Six impenetrable particles of unequal masses

Point particles of masses 4, 3, 3, 6, 3 and 6 keep that order in a hard box of length 1. H = −Σ(1/mᵢ)∂ᵢ², and ψ vanishes at every contact, so this is a billiard in a 6-simplex. Bound its ground energy E, in units of π².

Bounds are rounded outwards (lower ones down, upper ones up). Percentages come from the printed bounds.

Equal masses m are free fermions with E = 91/m, and adding mass lowers E, so 91/6 ≤ E ≤ 91/3.

Let s₀, …, s₆ be the gaps. Their product φ is positive, and its local energy Hφ/φ, whose minimum is a lower bound (Barta), is 1/(2s₀s₁) + 2/(3s₁s₂) + 2/(3s₂s₃) + 1/(3s₃s₄) + 2/(3s₄s₅) + 1/(3s₅s₆). Apply AM–GM with the weights (8, 6, 7, 4, 7, 7)/39. The resulting monomial is least at s = (8, 14, 13, 11, 11, 14, 7)/78, so π²E ≥ 8×39³/(7⁷·8⁸·11²²·13¹³·14²⁸·18⁶·21¹⁴·24⁴·32⁸·42⁷)^(1/39), or E ≥ 14.25.

Dropping the kinetic energy of every (k + 1)-th particle turns it into a wall that may stand anywhere. A block between walls costs e/length², and by Hölder the blocks together cost at least (Σ∛e)³. Unequal blocks are triangles and tetrahedra, certified by finite elements. Their e and all cube roots are rounded down.

k | frozen particles | blocks' masses and e | cost
1 | 1, 3, 5 | (3) 1/3; (6) 1/6; (6) 1/6 | (0.693 + 0.550 + 0.550)³ ≥ 5.764
1 | 2, 4, 6 | (4) 1/4; (3) 1/3; (3) 1/3 | (0.629 + 0.693 + 0.693)³ ≥ 8.181
2 | 1, 4 | (3, 3) 5/3; (3, 6) 1.214 | (1.185 + 1.066)³ ≥ 11.40
2 | 2, 5 | (4) 1/4; (3, 6) 1.214; (6) 1/6 | (0.629 + 1.066 + 0.550)³ ≥ 11.31
2 | 3, 6 | (4, 3) 1.450; (6, 3) 1.214 | (1.131 + 1.066)³ ≥ 10.60
3 | 1, 5 | (3, 3, 6) 3.752; (6) 1/6 | (1.553 + 0.550)³ ≥ 9.300
3 | 2, 6 | (4) 1/4; (3, 6, 3) 3.907 | (0.629 + 1.575)³ ≥ 10.70
3 | 3 | (4, 3) 1.450; (6, 3, 6) 2.964 | (1.131 + 1.436)³ ≥ 16.91
3 | 4 | (4, 3, 3) 4.237; (3, 6) 1.214 | (1.618 + 1.066)³ ≥ 19.33

Each particle moves in k of its k + 1 rows, so E ≥ 5.764 + 8.181 ≥ 13.94, E ≥ (11.40 + 11.31 + 10.60)/2 ≥ 16.65 and E ≥ (9.300 + 10.70 + 16.91 + 19.33)/3 ≥ 18.74. From above, try Πsᵃ, with a power a for each gap.

gap | adjacent Σ1/m | a | Σ(1/m)/(2a − 1) | mean s
s₀ | 1/4 | 5/4 | 1/6 | 3.5/27 = 0.130
s₁ | 1/4 + 1/3 = 7/12 | 3/2 | 7/24 | 4/27 = 0.148
s₂ | 1/3 + 1/3 = 2/3 | 7/4 | 4/15 | 4.5/27 = 0.167
s₃ | 1/3 + 1/6 = 1/2 | 3/2 | 1/4 | 4/27 = 0.148
s₄ | 1/6 + 1/3 = 1/2 | 3/2 | 1/4 | 4/27 = 0.148
s₅ | 1/3 + 1/6 = 1/2 | 3/2 | 1/4 | 4/27 = 0.148
s₆ | 1/6 | 1 | 1/6 | 3/27 = 0.111

With Σ(2a + 1) = 27 and the fourth column's sum, Dirichlet's integral gives π²E ≤ 26×25×(197/120)/4. A polynomial factor improves on it:

degree | terms | E ≤ | excess over 19.33 | time
0 | 1 | 27.03 | 40% | 8 ms
1 | 7 | 26.90 | 39% | 5 ms
2 | 28 | 24.93 | 29% | 7 ms
3 | 84 | 24.48 | 27% | 10 ms

So 19.33 ≤ E ≤ 24.48, where the lower bound is the cost of freezing particle 4, since each row is a bound by itself. The last trial state has the mean gaps (0.119, 0.158, 0.167, 0.152, 0.150, 0.149, 0.105).